Testing whether energies add for a cubic-plus-quartic potential in three dimensions

A particle in three dimensions has H = −∇² + V with V = r⁴ + 2r³ (ħ²/2m = 1). E₀ is its lowest energy. The ground state has no node, so work among radial states. Here ∇²ψ = ψ″ + 2ψ′/r, with weight r². Let e₁ and e₂ be the corresponding energies with V replaced by V₁ = 2r³ and by V₂ = r⁴. Prove or refute the claim E₀ ≥ e₁ + e₂.

Bounds are rounded outwards (lower ones down, upper ones up). Percentages and bounds on e₁ + e₂ come from the rounded numbers as printed.

Adding the two Hamiltonians counts the kinetic energy twice, so the claim is not automatic. For real W(r), integrating ‖ψ′ + Wψ‖² by parts gives H = A†A + U, with A = d/dr + W and U = V + div W − W², where div W = W′ + 2W/r (it is enough to treat ψ that vanish near r = 0). As A†A ≥ 0, H ≥ inf U, and a number lies under U if the difference can be written with no negative term.

For V₁. With W = ar, U = 2r³ − a²r² + 3a, and inf U is largest near a = 1.68. For W = 3r/2,
  div W = 9/2 and W² = 9r²/4
  U = 2r³ − 9r²/4 + 9/2
  U − 261/64 = 2r³ − 9r²/4 + 27/64 = (r − 3/4)²(2r + 3/4) ≥ 0
so e₁ ≥ 261/64 > 4.07.

For V₂. With W = ar, U = r⁴ − a²r² + 3a, and inf U is largest near a = 1.44. For W = 3r/2,
  div W = 9/2 and W² = 9r²/4
  U = r⁴ − 9r²/4 + 9/2
  U − 207/64 = r⁴ − 9r²/4 + 81/64 = (r² − 9/8)² ≥ 0
so e₂ ≥ 207/64 > 3.23.

For V. The state ψ = e^(−a²r²/2) has ⟨rⁿ⁺²⟩/⟨rⁿ⟩ = (n + 3)/(2a²) and ⟨r⟩ = 2/(√π·a), and kinetic energy 3a²/2. So ⟨H⟩ = 3a²/2 + 15/(4a⁴) + 8/(√π·a³), which has a minimum near a = 1.51, and a = 3/2 gives E₀ ≤ 27/8 + 20/27 + 64/(27√π) < 5.46.

So E₀ ≤ 5.46 < 7.30 ≤ e₁ + e₂, and the claim is false. Numerically (uncertified) e₁ ≈ 4.553, e₂ ≈ 3.800 and E₀ ≈ 5.417, so the sum is off by 54% of the zero-point energy.